The magnetization curve of the spin-½ Heisenberg branched chain

Each cell n ∈ ℤ has spins aₙ, bₙ and cₙ of length ½ (ħ = 1), and

H = H₀ − h Sᶻ_total, with H₀ = Σₙ [aₙ·cₙ + cₙ·aₙ₊₁ + aₙ·bₙ].

Bound M, the ground state's Sᶻ per cell, for h ≥ 0.

Bounds on energies, M and h are rounded outwards (lower ones down, upper ones up). Widths come from the printed bounds.

Let e(h) be the ground-state energy per cell. At h = 1.4, the translates of

K = a₂·c₂ + 0.25 c₁·a₂ + 0.75 c₂·a₃ + a₂·b₂ − aᶻ₂ − 0.4 aᶻ₃ − 1.4 bᶻ₂ − 1.4 cᶻ₂

add up to H. The lowest sectors of K begin at −1.797 for total Sᶻ = −½ (10 states), −1.964 for ½ (10), −1.951 for 3/2 (5) and −1.35 for 5/2 (1). So e(1.4) ≥ −1.964.

Below, L ≤ e comes in the same way from clusters of up to ten spins, with the best added operator that cancels between translates. These are separate certificates, which are not printed, and L(1.4) = −1.9007 improves on the bound from K. A matrix-product state with ⟨H₀⟩ ≤ ε and magnetization m (both rounded safely) gives e ≤ U = ε − hm, rounded up. Reversing all spins shows that M ≥ 0 for h > 0. A ground state at h is a trial state at h′, so (h′ − h)M ≤ U(h) − L(h′), and the best h′ on each side gives the last column. A cluster certificate proves M = 1.5 for h > 2.367.

h | ε | m | U | L | proved M
0 | −1.1994 | 0.5 | −1.1994 | −1.2006 | within ±0.51
0.2 | −1.19947 | 0.5 | −1.29947 | −1.30028 | 0.4943 to 0.5011
0.4 | −1.19947 | 0.5 | −1.39947 | −1.4003 | 0.4971 to 0.5013
0.6 | −1.19947 | 0.5 | −1.49947 | −1.50034 | 0.4981 to 0.5016
0.8 | −1.19947 | 0.5 | −1.59947 | −1.60039 | 0.4986 to 0.5021
1 | −1.19947 | 0.5 | −1.69947 | −1.70045 | 0.4989 to 0.5031
1.2 | −1.1994 | 0.5 | −1.7994 | −1.8006 | 0.4991 to 0.5065
1.4 | −1.1994 | 0.5 | −1.8994 | −1.9007 | 0.49 to 0.73
1.6 | −0.8382 | 0.7443 | −2.029 | −2.044 | 0.64 to 0.88
1.8 | −0.6284 | 0.8679 | −2.1906 | −2.205 | 0.73 to 1.01
2 | −0.3932 | 0.9915 | −2.3762 | −2.392 | 0.85 to 1.11
2.2 | −0.0604 | 1.1495 | −2.5893 | −2.5976 | 0.98 to 1.31
2.4 | 0.75 | 1.5 | −2.85 | −2.85 | 1.5

The trial energy −1.19947 − 0.5h exceeds L(0) by at most 0.00113 and L(1.4) by at most 0.00123, so 0.5 − 0.00113/h ≤ M ≤ 0.5 + 0.00123/(1.4 − h) in between. For 0.35 ≤ h ≤ 1.05, this keeps M within 0.4967 to 0.5036, where 1/2 is 1/3 of saturation. The trial state at h = 0.2 has, averaged over n, ⟨aᶻₙ⟩ = −0.257, ⟨bᶻₙ⟩ = 0.383, ⟨cᶻₙ⟩ = 0.374, ⟨aₙ·cₙ⟩ = −0.360, ⟨cₙ·aₙ₊₁⟩ = −0.360 and ⟨aₙ·bₙ⟩ = −0.479.

At h = 0.8, the rows 0.2 and 1.4 give (−1.30028 + 1.59947)/0.6 ≤ M ≤ (−1.59947 + 1.9007)/0.6. That interval depends on the cluster (a run of sites in the order a₁, b₁, c₁, a₂, …) as follows. The row c₁…a₃ beats the −1.964 of K on the same cluster, because K has only simple weights and no other added operator.

best of up to three clusters of each length, by the sum of both L | L(0.2) | L(1.4) | M(0.8) | width, as a part of saturation | time
c₁…c₂ | −1.368 | −2.118 | 0.38 to 0.87 | 33% | 0.04 s
c₁…a₃ | −1.338 | −1.942 | 0.43 to 0.58 | 10% | 0.07 s
a₁…c₂ | −1.326 | −1.927 | 0.455 to 0.546 | 6.1% | 0.1 s
a₁…a₃ | −1.3079 | −1.916 | 0.485 to 0.528 | 2.9% | 0.2 s
c₁…a₄ | −1.3036 | −1.9044 | 0.493 to 0.509 | 1.1% | 0.5 s
a₁…c₃ | −1.30311 | −1.90311 | 0.493 to 0.507 | 0.93% | 1 s
first table (up to 10 spins) | −1.30028 | −1.9007 | 0.4986 to 0.5021 | 0.23% | 11 s

The rounded table can't prove an exactly flat plateau, but it limits how wide one can be. A state of magnetization M has ⟨H₀⟩ ≥ L + hM for every row of the first table. To be a ground state it must lie at or below every trial energy, which is possible only between the fields listed here for chosen values of M.

M | ⟨H₀⟩ ≥ | lowest h | highest h
0 | −1.2006 | 0 | (−1.19947 + 1.2006)/0.5 ≤ 0.01
1/2 | −1.20028 | 0 | (−0.8382 + 1.20028)/(0.7443 − 0.5) ≤ 1.49
1 | −0.392 | (−0.392 + 0.6284)/(1 − 0.8679) ≥ 1.78 | (−0.0604 + 0.392)/(1.1495 − 1) ≤ 2.22